Particular solutions in a convex heptagon

The vertices are A(0, 0), B(5, 0), C(9, 2), D(9, 4), E(7, 4), F(1, 3) and G(0, 2), anticlockwise. Enclose the lowest eigenvalues of the continuum −∇² with hard walls.

Bounds are rounded outwards (lower ones down, upper ones up), and the relative error ε is rounded up.

In polar coordinates about a corner, with θ = 0 on the next side and continuous across the polygon, write [ν] = J_ν(1.01r) sin νθ. If ν is a multiple of 180°/angle, this vanishes on both adjacent sides. The sum u of the terms below solves −∇²u = 1.01²u exactly, and is fitted to be small on the walls. Every fit starts from an accurate finite-element estimate of the level.

corner | angle | terms | r, θ at (4.5, 2) | value there
A | 90° | 0.38[2] | 4.924, 24.0° | 0.016
B | 153.43° | 1.53[1.173] − 0.2[2.346] + 0.35[3.519] | 2.062, 77.5° | 0.831
C | 116.57° | 0.21[1.544] + 0.12[3.088] | 4.500, 90.0° | −0.050
D | 90° | 0.75[2] | 4.924, 24.0° | 0.031
E | 170.54° | −0.32[1.055] + 0.1[2.111] + 0.67[3.166] | 3.202, 29.2° | 0.208
F | 144.46° | 0.02[1.246] + 0.06[2.492] | 3.640, 119.1° | −0.023
G | 135° | −0.05[4/3] + 0.07[8/3] | 4.500, 90.0° | −0.019

side | u at its midpoint, corner by corner | proved bound on its size along the side
AB | −0.0065 − 0.1242 + 0.1251 + 0.0068 + 0.0019 = 0.0031 | 0.0091
BC | −0.0306 + 0.3034 − 0.2847 + 0.0072 + 0.0166 = 0.0119 | 0.016
CD | 0.0539 − 0.0238 − 0.0180 + 0.0064 − 0.0073 = 0.0112 | 0.015
DE | 0.046 − 0.121 + 0.089 + 0.001 + 0.009 = 0.024 | 0.026
EF | −0.0289 + 0.1368 − 0.0722 + 0.0031 − 0.0263 = 0.0125 | 0.019
FG | 0.067 − 0.112 + 0.061 + 0.020 − 0.008 = 0.028 | 0.030
GA | −0.006 + 0.047 + 0.106 − 0.140 + 0.016 = 0.023 | 0.024

On the disc of radius 1.55 about (4.5, 2), the angular mean of u is 0.994 J₀(1.01r), whose square integrates to 0.994²π×1.55²(J₀² + J₁²), with J₀ = 0.475 and J₁ = 0.566 at the rim. So ‖u‖ ≥ 2.01. Then ε = (wall maximum)√area/‖u‖ ≤ 0.030√27.5/2.01 ≤ 0.079, and Moler–Payne puts a level between 1.01²/(1 ± ε), in [0.94, 1.11]. It is λ₁, since finite elements prove λ₂ ≥ 1.53. Longer sums, with the wavenumber refitted, give:

terms | relative error ε | lower | upper | time
16 | 0.073 | 0.96 | 1.12 | 0.3 s
24 | 0.0032 | 1.0301 | 1.0368 | 0.3 s
32 | 0.00015 | 1.03330 | 1.03362 | 0.3 s
40 | 2.3×10⁻⁵ | 1.033435 | 1.033483 | 0.3 s
48 | 3.9×10⁻⁶ | 1.0334549 | 1.0334631 | 0.4 s

With one corner left out and all 32 terms placed at the others, ε is 0.071 without B (ν = 1.173), 0.026 without F (ν = 1.246), 0.015 without G (ν = 4/3), 0.013 without E (ν = 1.055), 0.0086 without C (ν = 1.544), 0.00037 without A (ν = 2) and 0.00034 without D (ν = 2).

Higher levels are enclosed in the same way, and numbered by finite-element bounds on their neighbours.

level | the one before ≤ | the next ≥ | ε, 48 terms | enclosure
2 | 1.04 | 2.16 | 8.8×10⁻⁶ | 1.550991 to 1.551019
3 | 1.56 | 3.01 | 1.9×10⁻⁵ | 2.191752 to 2.191836
4 | 2.20 | 3.56 | 8.9×10⁻⁵ | 3.05700 to 3.05756